A particle in a polyiamond of 32 triangles

·· ▲A ·· ▲B ·· ▲C ▼D ▲E ·· ··
▲F ▼G ▲H ▼I ▲J ▼K ▲L ▼M ▲N ▼O
▼P ▲Q ▼R ▲S ▼T ▲U ▼V ▲W ▼X ▲Y
·· ▼Z ▲a ▼b ▲c ▼d ▲e ▼f ·· ··

These equilateral triangles of side 1 are joined along their common edges. Bound the lowest eigenvalue λ₁ of the continuum −∇² with hard walls. Then enclose the next levels.

Bounds are rounded outwards (lower ones down, upper ones up), and the tabulated levels μ are rounded down. Gaps and ratios come from the printed bounds.

The area is 8√3, so Faber–Krahn gives λ₁ ≥ 1.311. Along the three lattice directions, chord lengths ℓ are at most (5, 4, 4) in J, S, T and U; (4, 4, 4) in b, c and d; (5, 4, 3) in H, I, K, L, M, R and V. Each chord costs at least π²/ℓ², |∇ψ|² is 2/3 of the three squared derivatives' sum, and no triangle, listed or not, has a smaller Σ1/ℓ² than the first, so λ₁ ≥ (2π²/3)(1/25 + 1/16 + 1/16) ≥ 1.085.

Crouzeix–Raviart functions are linear on each triangle and match only at edge midpoints. Their lowest level μ obeys μu = 16u − 4s, where s sums u over the other edges of an edge's two triangles. By Collatz–Wielandt, the largest s/u for any positive u on the 39 inner edges bounds μ from below:

edge | u | s | s/u ≤
AG | 20 | 23 + 48 = 71 | 3.550
BI | 39 | 64 + 78 = 142 | 3.642
CD | 17 | 48 + 14 = 62 | 3.648
CK | 48 | 17 + 82 + 76 = 175 | 3.646
DE | 14 | 17 + 34 = 51 | 3.643
EM | 34 | 14 + 65 + 44 = 123 | 3.618
FG | 23 | 20 + 14 + 48 = 82 | 3.566
FP | 14 | 23 + 27 = 50 | 3.572
GH | 48 | 20 + 23 + 64 + 68 = 175 | 3.646
HI | 64 | 39 + 48 + 68 + 78 = 233 | 3.641
HR | 68 | 48 + 64 + 56 + 78 = 246 | 3.618
IJ | 78 | 39 + 64 + 82 + 96 = 281 | 3.603
JK | 82 | 48 + 78 + 96 + 76 = 298 | 3.635
JT | 96 | 78 + 82 + 93 + 96 = 349 | 3.636
KL | 76 | 48 + 82 + 65 + 82 = 277 | 3.645
LM | 65 | 34 + 76 + 82 + 44 = 236 | 3.631
LV | 82 | 76 + 65 + 88 + 70 = 299 | 3.647
MN | 44 | 34 + 65 + 23 + 38 = 160 | 3.637
NO | 23 | 44 + 38 = 82 | 3.566
NX | 38 | 44 + 23 + 47 + 24 = 138 | 3.632
PQ | 27 | 14 + 56 + 28 = 98 | 3.630
QR | 56 | 68 + 27 + 28 + 78 = 201 | 3.590
QZ | 28 | 27 + 56 + 17 = 100 | 3.572
RS | 78 | 68 + 56 + 93 + 67 = 284 | 3.642
ST | 93 | 96 + 78 + 67 + 96 = 337 | 3.624
Sb | 67 | 78 + 93 + 34 + 39 = 244 | 3.642
TU | 96 | 96 + 93 + 88 + 72 = 349 | 3.636
UV | 88 | 82 + 96 + 72 + 70 = 320 | 3.637
Ud | 72 | 96 + 88 + 41 + 37 = 262 | 3.639
VW | 70 | 82 + 88 + 47 + 38 = 255 | 3.643
WX | 47 | 38 + 70 + 38 + 24 = 170 | 3.618
Wf | 38 | 70 + 47 + 21 = 138 | 3.632
XY | 24 | 38 + 47 = 85 | 3.542
Za | 17 | 28 + 34 = 62 | 3.648
ab | 34 | 67 + 17 + 39 = 123 | 3.618
bc | 39 | 67 + 34 + 41 = 142 | 3.642
cd | 41 | 72 + 39 + 37 = 148 | 3.610
de | 37 | 72 + 41 + 21 = 134 | 3.622
ef | 21 | 38 + 37 = 75 | 3.572

So μ ≥ 16 − 4×62/17 = 24/17, from CD and Za. Liu's bound 1/λ₁ ≤ 1/μ + (0.1893h)² allows for what such functions miss on triangles of side h. With h = 1 it gives λ₁ ≥ 1.343. From above, take a continuous piecewise linear ψ with these values on the lattice with h = 1/2, where dots lie on the wall:

         ·       ·       ·   ·   ·
       ·   ·   ·   ·   ·   4   3   ·
     ·   2   ·   4   ·   8   9   6   ·   ·   ·
   ·   4   7   9  11  13  15  12   7   2   ·
 ·   3   8  12  16  18  19  17  12   6   ·
   ·   5  11  16  19  20  19  14   8   3   ·
     ·   6  11  15  16  16  13   8   ·   ·   ·
       ·   4   7   9   9   8   5   ·
         ·   ·   ·   ·   ·   ·   ·

With Σψ² = 5947 and Σψψ′ = 15904 over neighbouring pairs, λ₁ ≤ 32(17841 − 15904)/(17841 + 15904) ≤ 1.837. On finer meshes, the same two methods give:

h | edges | μ | lower | upper | gap/upper | time
1/2 | 174 | 1.6151 | 1.592 | 1.827 | 13% | 20 ms
1/4 | 732 | 1.6685 | 1.662 | 1.748 | 4.9% | 40 ms
1/8 | 3000 | 1.689 | 1.687 | 1.721 | 2.0% | 90 ms
1/16 | 12144 | 1.6979 | 1.697 | 1.711 | 0.82% | 1.6 s (also bounding λ₂ to λ₉)

The finest mesh also proves λ₂ ≥ ρ = 3.11. For a normalized trial state u of energy Λ < ρ and a field σ with div σ = −Λu, let η² = ∫|σ − ∇u|². Lehmann–Goerisch gives 1/λ₁ ≤ 1/Λ + ρη²/(Λ²(ρ − Λ)).

degree | triangles | η² | lower | upper Λ | gap/upper | time
2 | 128 | 0.0233 | 1.669 | 1.7203 | 3.0% | 30 ms
4 | 128 | 0.00594 | 1.694 | 1.708 | 0.82% | 30 ms
2 | 236, graded | 0.00323 | 1.6995 | 1.7067 | 0.42% | 30 ms
4 | 344, graded | 2.8×10⁻⁵ | 1.703795 | 1.703857 | 0.0036% | 80 ms

With λ₆ ≥ 8.23 and five trial states of degree 4, the matrix form of the same bound gives:

level | Liu, h = 1/16 | lower | upper | upper over λ₁'s
2 | 3.112 | 3.12017 | 3.12026 | 1.83
3 | 4.979 | 4.99369 | 4.99392 | 2.93
4 | 5.772 | 5.79577 | 5.79630 | 3.40
5 | 6.774 | 6.79688 | 6.79772 | 3.99